Solvable potentials from below for a three-term power-law potential in two dimensions

(a) A particle in two dimensions has H = −∇² + V with V = r²/4 + r/2 + 4/r² (ħ²/2m = 1). E₀ < E₁ < … are its levels among radial states. Bound the first levels from below, each by its own solvable potential, and enclose the spacing E₁ − E₀.
(b) As in (a), with V = r²/2 + r/2 + 4/r².

Bounds are rounded outwards (lower ones down, upper ones up). Percentages and bounds on E₁ − E₀ come from the rounded numbers as printed.

(a) Here ∇²ψ = ψ″ + ψ′/r, with weight r.

By the min–max principle, V ≥ V₀ + C everywhere puts each level at least C above the matching level of V₀. The best V₀ can differ for each n.

Level n = 0. The isotonic potential V₀ = r²/4 + 9/(4r²) has levels eₙ = (1/2)(4n + 5). Since
  r²(V − V₀ − 57/40) = r³/2 − 57r²/40 + 7/4 = (r − 19/10)²(r/2 + 19/40) + 141/4000 ≥ 0
min–max gives E₀ ≥ 5/2 + 57/40 = 157/40.

Level n = 1. The isotonic potential V₀ = r²/4 + 9/(4r²) has levels eₙ = (1/2)(4n + 5). Since
  r²(V − V₀ − 7/5) = r³/2 − 7r²/5 + 7/4 = (r − 2)²(r/2 + 1/3) + (4/15)(r − 5/4)² ≥ 0
min–max gives E₁ ≥ 9/2 + 7/5 = 59/10.

Level n = 2. With the same comparison to V₀ = r²/4 + 9/(4r²), min–max gives E₂ ≥ 13/2 + 7/5 = 79/10.

Upper bounds. The eigenvalues of H on any two-dimensional subspace, its Ritz values, lie above E₀ and E₁ in turn. Take φ = r^(9/2) e^(−5r/2) and the orthogonal χ = (r − 11/5)φ. Matrix elements are taken as (g, Hh) = ∫(g′h′ + Vgh). Averaging over the normalized φ², ⟨rⁿ⁺¹⟩/⟨rⁿ⟩ = (n + 11)/5, so ⟨1/r²⟩ = 5/18, ⟨1/r⟩ = 1/2, ⟨r⟩ = 11/5, ⟨r²⟩ = 132/25, ⟨r³⟩ = 1716/125 and ⟨r⁴⟩ = 24024/625. Then
  (φ, Hφ) = ⟨r²/4 + r/2 + 25/4 − 45/(2r) + 97/(4r²)⟩ = 33/25 + 11/10 + 25/4 − 45/4 + 485/72 = 7481/1800
  (φ, Hχ) = ⟨r³/4 − r²/20 + 103r/20 − 155/4 + 313/(4r) − 1067/(20r²)⟩ = 429/125 − 33/125 + 1133/100 − 155/4 + 313/8 − 1067/72 = 241/4500
  (χ, Hχ) = ⟨r⁴/4 − 3r³/5 + 263r²/50 − 2629r/50 + 349/2 − 1177/(5r) + 11737/(100r²)⟩ = 6006/625 − 5148/625 + 17358/625 − 28919/250 + 349/2 − 1177/10 + 11737/360 = 129257/45000
  ‖χ‖² = ⟨r² − 22r/5 + 121/25⟩ = 132/25 − 242/25 + 121/25 = 11/25
The Ritz values solve (E − 7481/1800)(E − 129257/19800) = 58081/8910000, so E₀ ≤ 17629/3300 − √((23483/19800)² + 58081/8910000) < 4.16 and E₁ ≤ 17629/3300 + √((23483/19800)² + 58081/8910000) < 6.54.

So 3.92 ≤ E₀ ≤ 4.16 and 5.90 ≤ E₁ ≤ 6.54, which gives 1.74 ≤ E₁ − E₀ ≤ 2.62. Numerically (not certified) the levels are 4.122, 6.419 and 8.668, so the lower bounds 3.92, 5.90 and 7.90 miss by 8.8%, 23% and 33% of the first spacing.

(b) Level n = 0. The isotonic potential V₀ = 49r²/100 + 289/(100r²) has levels eₙ = (7/10)(4n + 27/5). Since
  r²(V − V₀ − 5/4) = r⁴/100 + r³/2 − 5r²/4 + 111/100 = r(r − 5/3)²(r/100 + 8/15) + (1/2)(r − 40/27)² + 919/72900 ≥ 0
min–max gives E₀ ≥ 189/50 + 5/4 = 503/100.

Level n = 1. With the same comparison to V₀ = 49r²/100 + 289/(100r²), min–max gives E₁ ≥ 329/50 + 5/4 = 783/100.

Level n = 2. The isotonic potential V₀ = 49r²/100 + 81/(25r²) has levels eₙ = (7/10)(4n + 28/5). Since
  r²(V − V₀ − 233/225) = r⁴/100 + r³/2 − 233r²/225 + 19/25 = (r − 4/3)²(r²/100 + 79r/150 + 79/225) + 11/81 ≥ 0
min–max gives E₂ ≥ 238/25 + 233/225 = 95/9.

Upper bounds. Take φ = r⁵ e^(−3r) and the orthogonal χ = (r − 2)φ. Averaging over the normalized φ², ⟨rⁿ⁺¹⟩/⟨rⁿ⟩ = (n + 12)/6, so ⟨1/r²⟩ = 18/55, ⟨1/r⟩ = 6/11, ⟨r⟩ = 2, ⟨r²⟩ = 13/3, ⟨r³⟩ = 91/9 and ⟨r⁴⟩ = 455/18. Then
  (φ, Hφ) = ⟨r²/2 + r/2 + 9 − 30/r + 29/r²⟩ = 13/6 + 1 + 9 − 180/11 + 522/55 = 1747/330
  (φ, Hχ) = ⟨r³/2 − r²/2 + 8r − 51 + 94/r − 58/r²⟩ = 91/18 − 13/6 + 16 − 51 + 564/11 − 1044/55 = 89/495
  (χ, Hχ) = ⟨r⁴/2 − 3r³/2 + 9r² − 70r + 208 − 256/r + 116/r²⟩ = 455/36 − 91/6 + 39 − 140 + 208 − 1536/11 + 2088/55 = 5543/1980
  ‖χ‖² = ⟨r² − 4r + 4⟩ = 13/3 − 8 + 4 = 1/3
The Ritz values solve (E − 1747/330)(E − 5543/660) = 7921/81675, so E₀ ≤ 9037/1320 − √((683/440)² + 7921/81675) < 5.27 and E₁ ≤ 9037/1320 + √((683/440)² + 7921/81675) < 8.43.

So 5.03 ≤ E₀ ≤ 5.27 and 7.83 ≤ E₁ ≤ 8.43, which gives 2.56 ≤ E₁ − E₀ ≤ 3.40. Numerically (not certified) the levels are 5.203, 8.280 and 11.318, so the lower bounds 5.03, 7.83 and 10.55 miss by 5.6%, 15% and 25% of the first spacing.